One qubit and one mode with anisotropic coupling

With Pauli matrices X, Y, Z and an untruncated oscillator a, in units of a's quantum,
H = 1.5Z + a†a + [(1.5X + 0.75iY)a† + h.c.].
Bound the ground energy E from below, by sums of squares and by constraints on the ground state's moments.

Bounds are rounded outwards (lower ones down, upper ones up). Gaps and percentages come from the printed numbers, unless stated otherwise.

H is real and commutes with Z(−1)^(a†a). A Ritz state with up to 16 quanta gives E ≤ −2.776225, which is S ≈ 1.28 below the uncoupled level at −1.500. Dropping the square A†A with A = 1.5X + 0.75iY + a leaves −2.8125 + 3.75Z, so E ≥ −6.5625, a gap of 3.0 S.

Any other squares A†A may be dropped too, if what remains acts on the qubit alone. Letting A combine a, a† and qubit operators of the same symmetry gives −3.5107, closing 81% of that gap. Further terms in A, the best pair first:
Za and Za†: −2.9150, 96% closed.

Rounded, such a certificate is H = R + Σ Qᵢⱼvᵢ†vⱼ, with Q positive semidefinite and given by its lower triangle:
v = (X, iY, a, a†, Za, Za†),
Q = [1.34; −0.89, 1.34; 0.42, 0.04, 0.36; 0.33, −0.33, 0, 0.14; 0.05, 0.42, 0.14, 0, 0.36; −0.33, 0.33, 0, −0.14, 0, 0.14].
Expanding reproduces H's terms with oscillators, here up to adjoints:
Xa: 0.42 + 0.33 + 0.42 + 0.33 = 1.5
iYa: −0.05 − 0.33 − 0.04 − 0.33 = −0.75
a†a: 0.36 + 0.14 + 0.36 + 0.14 = 1
Za†a: 2·0.14 − 2·0.14 = 0
What remains is R = −2.96, so E ≥ −2.96. This short version closes 95% of the first gap.

Allowing every A that is linear in the oscillator is the same as minimizing ⟨H⟩ over moments of degree 2 with all ⟨A†A⟩ ≥ 0, and gives −2.9150. An eigenstate also has ⟨[H, O]⟩ = 0, which that optimum violates. For example, with shares from unrounded bounds:
[H, Xa] = −1.5 + 0.75Z − Xa + 3iYa − 1.5(Za² − Za†a) has the mean 0.55. Imposed alone, it closes 63% of what is left.
[H, iYa] = 0.75 − 1.5Z + 3Xa − iYa − 3(Za² + Za†a) has the mean 0.55. Imposed alone, it closes 3.2% of what is left.
A ground state has ⟨O†[H, O]⟩ ≥ 0 as well, since O cannot lower its energy. One case limits the fourth moment:
O = a²: ⟨3Xa†²a + 1.5iYa†²a + 2a†²a²⟩ ≤ 0.

In the table O runs over the products whose commutator fits the degree, and ⟨Oᵢ†[H, Oⱼ]⟩ is a positive matrix.
constraints | moments | lower bound | gap/S | time
degree 2: squares | 7 | −2.9150 | 0.11 | 8 ms
and [H, O] | 7 | −2.7926 | 0.013 | 9 ms
and O†[H, O] | 7 | −2.7926 | 0.013 | 10 ms
degree 4: squares alone | 17 | −2.9150 | 0.11 | 20 ms
and O†[H, O] for O = a² | 17 | −2.8114 | 0.027 | 10 ms
and [H, O] | 17 | −2.7803 | 0.0032 | 20 ms
and O†[H, O] | 17 | −2.776268 | 3.4e-5 | 20 ms
Squares of degree 4 alone gain nothing, as their quartic terms cannot cancel. The solver's residuals are bounded with the ground state's ‖aᵏψ‖ ≤ 2.25ᵏ, which follows from taking those powers for O. Maximizing ⟨H⟩ under the last row's constraints gives E ≤ −2.745 with no trial state.

With ⟨H⟩ held below the Ritz bound, the sixth row encloses these moments of the equal mixture of ground states:
moment | first row's optimum (uncertified) | proved
⟨Z⟩ | −0.437 | [−0.53, −0.45]
⟨Xa⟩ | −1.148 | [−1.06, −0.89]
⟨iYa⟩ | 0.176 | [0.16, 0.19]
⟨a²⟩ | 1.590 | [1.19, 1.46]
⟨a†a⟩ | 1.448 | [0.95, 1.31]